Order of two Bloch levels at k = (1, 0, 0) in a base-centred orthorhombic lattice with space group Cmm2

A particle in the infinite continuum has H = −∇² + V, with

V = −0.6 C₁ − 0.3 C₂ − 0.6 C₃
C₁ = sin z
C₂ = sin 2z
C₃ = cos x cos y cos z

The coordinates are the phases bᵢ·r of the conventional cell's reciprocal basis, so ∇² = ∂x² + 1.5∂y² + 0.5∂z², with energies in units of ħ²b₁²/2m. Reciprocal vectors G = (h, j, l) have integer entries with h + j even, and |G|² = h² + 1.5j² + 0.5l².

At Bloch vector k = (1, 0, 0), sector A is even under (x, y, z) → (−x, y, z) and (−x, −y, z). Sector B is even under (x, −y, z), and odd under (−x, y, z). Bound their lowest levels, E_A and E_B, and Δ = E_B − E_A.

Bounds are rounded outwards (lower ones down, upper ones up). Percentages, and bounds on Δ for this V, come from the printed numbers.

Term by term V ≥ −(0.6×1 + 0.3×1 + 0.6×1) = −1.5, and subdividing the cell proves V ≥ v = −1.15.

Sector A has symmetrized waves of kinetic energy 1, 1.5, 1.5, …, of which ten are needed.

function | kinetic energy t | mean square
f₁ = cos x | 1 | 1/2
f₂ = cos x cos z | 1.5 | 1/4
f₃ = cos x sin z | 1.5 | 1/4
f₄ = cos y cos z | 2 | 1/4
f₅ = cos x cos 2z | 3 | 1/4
f₆ = cos x sin 2z | 3 | 1/4
f₇ = cos y sin 2z | 3.5 | 1/4
f₈ = cos x cos 3z | 5.5 | 1/4
f₉ = cos 2x cos y cos z | 6 | 1/8
f₁₀ = cos 2x cos y sin 2z | 7.5 | 1/8

C₁f₁ = f₃
C₂f₁ = f₆
C₃f₁ = (1/2) f₄ + (1/2) f₉
Vf₁ = −0.6 f₃ − 0.3 f₄ − 0.3 f₆ − 0.3 f₉
C₁f₃ = (1/2) f₁ − (1/2) f₅
C₂f₃ = (1/2) f₂ − (1/2) f₈
C₃f₃ = (1/4) f₇ + (1/4) f₁₀
Vf₃ = −0.3 f₁ − 0.15 f₂ + 0.3 f₅ − 0.15 f₇ + 0.15 f₈ − 0.15 f₁₀

So f₁ has energy θ = 1, and squared couplings (after normalization) w₃ = 0.6²/2 = 0.18, w₄ = 0.3²/2 = 0.045, w₆ = 0.3²/2 = 0.045 and w₉ = 0.3²/4 = 0.0225. Orthogonal to f₁ and f₃, H ≥ t + v ≥ 1.5 − 1.15 = 0.35. So E = 0.321 is a lower bound if the Schur complement of H − E on f₁ and f₃ is nonnegative. Each other function lowers that by at most the product of its couplings over t + v − E, which leaves 1/2 × [[a, b], [b, c]], with
a = 0.679 − 0.045/0.529 − 0.045/1.529 − 0.0225/4.529 ≥ 0.5595
c = 0.5895 − 0.01125/0.029 − 0.045/1.529 − 0.01125/2.029 − 0.01125/4.029 − 0.005625/6.029 ≥ 0.1628
b = −0.3
As a > 0 and ac ≥ b², E_A ≥ 0.321. From above, f₁ + u f₃ has energy (1 − 0.6 u + 0.75 u²)/(1 + 0.5 u²), and u = 0.81 gives E_A ≤ 0.758.

Sector B starts at t = 1, 1.5, 1.5, …, of which eight are needed.

function | t | mean square
g₁ = sin x | 1 | 1/2
g₂ = sin x sin z | 1.5 | 1/4
g₃ = sin x cos z | 1.5 | 1/4
g₄ = sin x sin 2z | 3 | 1/4
g₅ = sin x cos 2z | 3 | 1/4
g₆ = sin x cos 3z | 5.5 | 1/4
g₇ = sin 2x cos y cos z | 6 | 1/8
g₈ = sin 2x cos y sin 2z | 7.5 | 1/8

C₁g₁ = g₂
C₂g₁ = g₄
C₃g₁ = (1/2) g₇
Vg₁ = −0.6 g₂ − 0.3 g₄ − 0.3 g₇
C₁g₂ = (1/2) g₁ − (1/2) g₅
C₂g₂ = (1/2) g₃ − (1/2) g₆
C₃g₂ = (1/4) g₈
Vg₂ = −0.3 g₁ − 0.15 g₃ + 0.3 g₅ + 0.15 g₆ − 0.15 g₈

Here θ = 1, and w₂ = 0.6²/2 = 0.18, w₄ = 0.3²/2 = 0.045 and w₇ = 0.3²/4 = 0.0225. Keeping g₁ and g₂, with E = 0.322 below 1.5 − 1.15:
a = 0.678 − 0.045/1.528 − 0.0225/4.528 ≥ 0.6435
c = 0.589 − 0.01125/0.028 − 0.045/1.528 − 0.01125/4.028 − 0.005625/6.028 ≥ 0.154
b = −0.3
As a > 0 and ac ≥ b², E_B ≥ 0.322. From above, g₁ + u g₂ has energy (1 − 0.6 u + 0.75 u²)/(1 + 0.5 u²), and u = 0.81 gives E_B ≤ 0.758.

So far −0.436 ≤ Δ ≤ 0.437, which leaves the order open. Now let P project on a sector's n functions of least kinetic energy, listed above or not. Ritz's upper bound ignores the rest. Schur's lower bound keeps the couplings to them, but lowers V to −1.15 among them. Aronszajn's lowers W = V + 1.15 ≥ 0 to WP(PWP)⁻¹PW, and also bounds the second level, which Temple's inequality needs.

sector | n | Ritz (upper) | Schur | Aronszajn | Temple | (upper − best lower)/splitting | time
A | 1 | 1.00 | 0.12 | 0.25 | no bound | 2328% | 4 ms
A | 4 | 0.75 | 0.56 | 0.59 | no bound | 497% | 4 ms
A | 10 | 0.6876 | 0.6797 | 0.6799 | 0.6119 | 24% | 5 ms
A | 22 | 0.68136 | 0.68117 | 0.68118 | 0.67823 | 0.56% | 7 ms
A | 51 | 0.68120252 | 0.68120212 | 0.68120213 | 0.68118884 | 0.0012% | 10 ms
B | 1 | 1.00 | 0.13 | 0.26 | no bound | 2297% | 4 ms
B | 3 | 0.751 | 0.681 | 0.690 | 0.596 | 189% | 4 ms
B | 8 | 0.7169 | 0.7127 | 0.7127 | 0.6904 | 13% | 4 ms
B | 20 | 0.713450 | 0.713407 | 0.713408 | 0.712928 | 0.13% | 5 ms
B | 45 | 0.71341214 | 0.71341205 | 0.71341206 | 0.71341035 | 0.00025% | 8 ms

Hence 0.03220954 ≤ Δ ≤ 0.03221001, and A is lower. The table's percentages take the splitting as 0.032209775. Among all the levels at this k (uncertified), E_A is band 1 and E_B is band 2.

First-order perturbation theory gives Δ = 0, missing the splitting. Second order gives 1 − 0.18/0.5 − 0.045/1 − 0.045/2 − 0.0225/5 ≈ 0.568 for A, which is provably too low, by about 351% of |Δ|. For B it gives 1 − 0.18/0.5 − 0.045/2 − 0.0225/5 ≈ 0.613, which is provably too low, by about 312% of |Δ|.

By Hellmann–Feynman, ⟨C⟩ is a level's slope in that term's amplitude. Every term has mean 0 in f₁ and g₁. The means in the converged states are uncertified, and the last column is proved.

term | mean in state A | in state B | Δ without the term
C₁ | 0.63 | 0.66 | [0.0446, 0.0447]
C₂ | 0.22 | 0.20 | [0.0285, 0.0286]
C₃ | 0.12 | 0.01 | [−0.000001, 0.000001]